Ground-state phase diagram of the hard-core lattice gas on the body-centred tetragonal lattice

The infinite body-centred tetragonal lattice consists of the integer points (x, y, z) with all three coordinates even or all odd, with metric R² = x² + y² + 3z². Each site has an occupation n = 0 or 1, and H = Σ V nᵢnⱼ − Σ μ nᵢ, counting each pair once, with couplings labelled by symmetry class. No two particles may form a pair of class 1, 2, 3 or 4.

class | R² | example | pairs per site
1 | 4 | (0,0,0) to (2,0,0) | 2
2 | 5 | (0,0,0) to (1,1,1) | 4
3 | 8 | (0,0,0) to (2,2,0) | 2
4 | 12 | (0,0,0) to (0,0,2) | 1
5 | 13 | (0,0,0) to (3,1,1) | 8
6 | 16 | (0,0,0) to (2,0,2), Δz = ±2 | 4

Bound the ground-state energy per site, E₀, for all real V₅, V₆ and μ.

With spatial averages θ = ⟨n⟩ and P = ⟨nᵢnⱼ⟩, the energy per site is E = −μθ + 8V₅P₅ + 4V₆P₆. An inequality that holds in every state of a small cluster can be averaged over all the cluster's symmetry images. That makes it a linear constraint on these moments in any configuration, periodic or not. Below, a, b, c, … are the values on a cluster's sites, in order, and brackets give the classes of their pairs.

On the triangle a (2,0,0), b (0,2,0), c (0,0,2) [ab excluded; ac, bc in class 6], the integer N = a+b−c has ⟨N⟩ = θ and ⟨N²⟩ = 3θ − 4P₆, so N(N−1) ≥ 0 gives L₁ = θ − 2P₆ ≥ 0.
On the tetrahedron a (1,1,−1), b (0,0,0), c (0,2,0), d (3,1,1) [ab, ac, bc excluded; bd, cd in 5; ad in 6], N = a+b+c−d has ⟨N⟩ = 2θ and ⟨N²⟩ = 4θ − 4P₅ − 2P₆, so N(N−1) ≥ 0 gives L₂ = θ − 2P₅ − P₆ ≥ 0.
On a (0,0,0), b (2,0,0), c (1,3,1), d (0,0,2), e (2,0,2) [ab, ad, be, de excluded; ac, bc, cd, ce in 5; ae, bd in 6], N = a+b−c+d+e has ⟨N⟩ = 3θ and ⟨N²⟩ = 5θ − 8P₅ + 4P₆, so N(N−1) ≥ 0 gives L₃ = θ − 4P₅ + 2P₆ ≥ 0.
On a (0,0,0), b (2,0,0), c (0,2,0), d (−1,−1,1), e (1,−1,1), f (−1,1,1), g (1,1,1), k (0,0,2) [ab, ac, ad, ae, af, ag, ak, bc, be, bg, cf, cg, de, df, dg, dk, ef, eg, ek, fg, fk, gk excluded; bd, bf, cd, ce in 5; bk, ck in 6], N = a+b+c+d+e+f+g+k has ⟨N⟩ = 8θ and ⟨N²⟩ = 8θ + 8P₅ + 4P₆, so (N−1)(N−2) ≥ 0 gives L₄ = 1 − 8θ + 4P₅ + 2P₆ ≥ 0.
On a (0,0,0), b (2,0,0), c (0,2,0), d (2,2,0), e (−1,−1,1), f (1,−1,1), g (−1,1,1), k (1,1,1), l (0,0,2), m (2,0,2), o (0,2,2), add these lines, whose means follow the arrows:
  −(a + b + c + e + f + g + k + l) → −8θ
  be + bg + ce + cf + em + eo + fo + gm → 8P₅
  bl + cl − (dm + do) → 0, in class 6
Over 38 allowed states the least sum is −1, so L₅ = 1 − 8θ + 8P₅ ≥ 0.
On a (1,1,−1), b (0,0,0), c (2,0,0), d (0,2,0), e (2,2,0), f (1,−1,1), g (−1,1,1), k (1,1,1), l (3,1,1), m (1,3,1), o (0,0,2), p (2,0,2), r (0,2,2), s (2,2,2), add:
  −(f + g + l + m) − 2(a + b + c + d + e + k) → −16θ
  bl + bm + cg + cm + df + dl + ef + eg − (fr + fs + gp + gs + lo + lr + mo + mp) → 0, in class 5
  2(af + ag + al + am) + bp + br + co + cs + do + ds + ep + er → 16P₆
Over 71 allowed states the least sum is −2, so L₆ = 1 − 8θ + 8P₆ ≥ 0.

These, with the obvious P₅ ≥ 0 and P₆ ≥ 0, enclose a polytope with 6 vertices. As E is linear, its least value at a vertex bounds E₀ from below.

vertex | k with Lₖ = 0 | θ | P₅ | P₆ | E
I | 1, 2, 3 | 0 | 0 | 0 | 0
II | 2, 3, 4, 6 | 1/6 | 1/16 | 1/24 | (3V₅ + V₆ − μ)/6
III | 1, 2, 4, 5 | 1/6 | 1/24 | 1/12 | (2V₅ + 2V₆ − μ)/6
IV | 3, 6 | 1/8 | 1/32 | 0 | (2V₅ − μ)/8
V | 1, 5 | 1/8 | 0 | 1/16 | (2V₆ − μ)/8
VI | 4, 5, 6 | 1/8 | 0 | 0 | −μ/8

Periodic structures realize these:
I: the empty lattice.
II: particles only where x − 4y + z ≡ 0 mod 12 (6-site cell, space group P-1).
III: particles only where 3x + 2y + 3z ≡ 0 mod 12 (6-site cell, space group C2/m).
IV: particles only where 5x + y − 2z ≡ 0 mod 16 (8-site cell, space group C2/m).
V: particles only at (0,0,0), with periods (4,0,0), (2,0,2), (0,4,0) (8-site cell, space group Cmmm).
VI: particles only at (0,0,0), with periods (4,0,0), (0,4,0), (2,2,2) (8-site cell, space group I4/mmm).

As all 6 are realized, the bound is always exact. A realized vertex is a ground state wherever no adjacent vertex (in brackets) is lower:
I: 3V₅ + V₆ ≥ μ (II), 2V₅ + 2V₆ ≥ μ (III), 2V₅ ≥ μ (IV), 2V₆ ≥ μ (V), μ ≤ 0 (VI).
II: μ ≥ 3V₅ + V₆ (I), V₆ ≥ V₅ (III), μ ≥ 6V₅ + 4V₆ (IV), μ ≥ 12V₅ + 4V₆ (VI).
III: μ ≥ 2V₅ + 2V₆ (I), V₅ ≥ V₆ (II), μ ≥ 8V₅ + 2V₆ (V), μ ≥ 8V₅ + 8V₆ (VI).
IV: μ ≥ 2V₅ (I), 6V₅ + 4V₆ ≥ μ (II), V₅ ≤ 0 (VI).
V: μ ≥ 2V₆ (I), 8V₅ + 2V₆ ≥ μ (III), V₆ ≤ 0 (VI).
VI: μ ≥ 0 (I), 12V₅ + 4V₆ ≥ μ (II), 8V₅ + 8V₆ ≥ μ (III), V₅ ≥ 0 (IV), V₆ ≥ 0 (V).

The last table starts from the box in which each moment has its own range, and admits the Lₖ by cluster size. It counts the region's vertices and those that a structure realizes. The searches whose results were kept took 0.2 s, with candidate clusters and inequalities already listed.

inequalities | vertices | realized | relative volume
none | 8 | 1 | 6510
up to 3 sites | 6 | 1 | 1630
up to 4 sites | 5 | 1 | 407
up to 5 sites | 6 | 1 | 339
up to 8 sites | 6 | 4 | 1.08
up to 11 sites | 6 | 5 | 1.03
up to 14 sites | 6 | 6 | 1.00